Local-energy lower bounds in the M = 0⁺ sector of charges −1, −1, +2 with masses 4, 1, 12 in a plane

Particles 1, 2 and 3 have charges −1, −1, +2 and masses 4, 1, 12, and move in a continuous plane, with 1/r potentials. With ħ = 1,
H = p₁²/8 + p₂²/2 + p₃²/24 − 2/r₁ − 2/r₂ + 1/r₁₂,
where r₁ and r₂ are measured from particle 3 and p₃ = −p₁ − p₂.
The M = 0⁺ sector has angular momentum 0 and even parity under reflection. Its continuum starts at E∞ = −24, the 1s energy of the pair (1, 3), whose reduced mass is 3. Bound the bottom E₁ of its spectrum from below without knowing any higher level, with gaps relative to the binding energy B = E∞ − E₁.

Bounds and the final range are rounded outwards (lower ends down, upper ends up). Gaps come from the printed numbers.

Barta's inequality. Take φ = exp(−S), which needn't be normalizable. Writing ψ = φf gives ⟨H⟩ = ∫ |φ|² Σᵢ|∇ᵢf|²/(2mᵢ) + ⟨Hφ/φ⟩, so E₁ is at least the infimum of the local energy Hφ/φ = V + Σᵢ(ΔᵢS − |∇ᵢS|²)/(2mᵢ). The poles of the potential V cancel if S's slope in each distance is exactly that pair's reduced mass times its attraction, divided by ½ (in a plane), here 3 × 2/0.5, (12/13) × 2/0.5 and −0.8 × 1/0.5. That gives S₀ = 12r₁ + (48/13)r₂ − 1.6r₁₂ and, with θᵢ the angle at particle i,
Hφ/φ = −2144/65 + 4.8 cos θ₁ + (384/65) cos θ₂ − (48/13) cos θ₃.
This is least on a straight line, since a stationary triangle would need all three cosines' coefficients to share a strict sign. With particle 1, 2 or 3 in the middle it is −2312/65, −2456/65 or −1208/65, so E₁ ≥ −2456/65. Dropping the repulsion and p₃² gives −40, which is worse. From above, 140 Hylleraas terms give E₁ ≤ −26.182, which sets the scale B ≈ 2.182.

Cubic corrections. Take S = S₀ + P/(ℓ² + r₁² + r₂²) with ℓ = 0.4, where the cubic P leaves those slopes unchanged wherever two particles meet. Hφ/φ is concave in P, so the best P solves a convex problem. Its terms were dropped one at a time, always the one least missed on a sample of triangles. The table admits them in the reverse order, and gives the best bound so far:
term added | E₁ ≥ | gap/B
r₁₂² | −2456/65 | 5.3
r₁³ | −2456/65 | 5.3
r₂³ | −33.41 | 3.3
r₂(r₁² − r₁₂²) | −30.83 | 2.1
r₁(r₂² − r₁₂²) | −30.42 | 1.9
r₁₂³ | −30.13 | 1.8
[r₁r₂(r₁ + r₂ − r₁₂) + r₁₂(r₁² + r₂²)/2] | −29.48 | 1.5
r₁² | −29.44 | 1.5
r₂² | −29.43 | 1.5
r₁₂(r₁² − r₂²) | −29.42 | 1.5
With all the terms, ℓ = 0.05 gives −31.87, ℓ = 0.1 gives −30.8 and ℓ = 0.9 gives −30.14.

Certificates. Clearing denominators turns Hφ/φ − E into a polynomial of degree 11, and its Bernstein coefficients are checked to be nonnegative on boxes of size and shape that cover all triangles, however large. With P's coefficients rounded, which can cost a little,
P = 0.65r₁₂² − 3.2r₁³ − 2.7r₂³ proves E₁ ≥ −33.48;
P = 0.54r₁₂² − 2r₁³ − 1.1r₂³ − 0.95r₂(r₁² − r₁₂²) proves E₁ ≥ −30.92;
P = 0.58r₁₂² − 3.6r₁³ − 2.1r₂³ − 1.2r₁₂³ − 1.3r₁(r₂² − r₁₂²) − 2r₂(r₁² − r₁₂²) + 2[r₁r₂(r₁ + r₂ − r₁₂) + r₁₂(r₁² + r₂²)/2] proves E₁ ≥ −29.65. On a few triangles, the local energy of S₀ compares as follows with that for the last P, whose three parts use the unrounded slopes:
r₁, r₂, r₁₂ | Hφ/φ for S₀ | S's three slopes | V | terms linear in S | quadratic term | Hφ/φ
0.1, 0.2, 0.3 | −18.6 | 11.7, 3.29, 0.0762 | −26.67 | 25.88 | −25.76 | −26.55
0.1, 0.5, 0.4 | −35.6 | 11.9, 1.56, 0.667 | −21.5 | 21.8 | −25.7 | −25.4
0.1, 0.5, 0.6 | −18.6 | 11.9, 1.81, 0.581 | −22.3 | 20.1 | −26.6 | −28.8
0.2, 0.1, 0.1 | −37.8 | 10.3, 3.61, −0.733 | −20.0 | 24.3 | −29.0 | −24.7
0.2, 1, 1 | −27.1 | 11.9, 1.27, 0.667 | −11.0 | 10.2 | −25.9 | −26.7
0.3, 0.4, 0.5 | −25.4 | 10.1, 2.63, 0.546 | −9.7 | 6.0 | −22.9 | −26.6
0.4, 0.5, 0.1 | −35.6 | 10.3, 2.73, −0.909 | 1.00 | 2.53 | −24.25 | −20.72
0.5, 0.2, 0.4 | −32.8 | 8.21, 4.08, 0.218 | −11.5 | 13.6 | −22.2 | −20.1

What holds the cubic bound down at ℓ = 0.4. The dual optimum (uncertified) is a distribution over the triangles where Hφ/φ is least. Each row merges nearby triangles and shows the heaviest:
weight | r₁, r₂, r₁₂
44% | 0.137, 0.336, 0.438
27% | ≈ 0, 0.222, 0.222 (flat)
10% | 0.124, ≈ 0, 0.124 (flat)
8% | infinitely large, as 1.00 : 1.00 : ≈ 0 (flat)
5% | 0.0717, 0.0717, ≈ 0 (flat)
3% | infinitely large, as 1.00 : 0.60 : 0.40 (flat)
3% | all others

Higher degrees. Take S = S₀ + P/(ℓ² + r₁² + r₂²)ⁿ, with P of degree 2n + 1 and ℓ from a coarse scan:
n | coefficients | ℓ | E₁ ≥ | gap/B | seconds
1 | 10 | 0.4 | −29.42 | 1.5 | 0.8
2 | 40 | 0.2 | −26.609 | 0.20 | 4
3 | 98 | 0.1 | −26.296 | 0.052 | 30
So −26.296 ≤ E₁ ≤ −26.182. The binding energy lies between 2.182 and 2.296.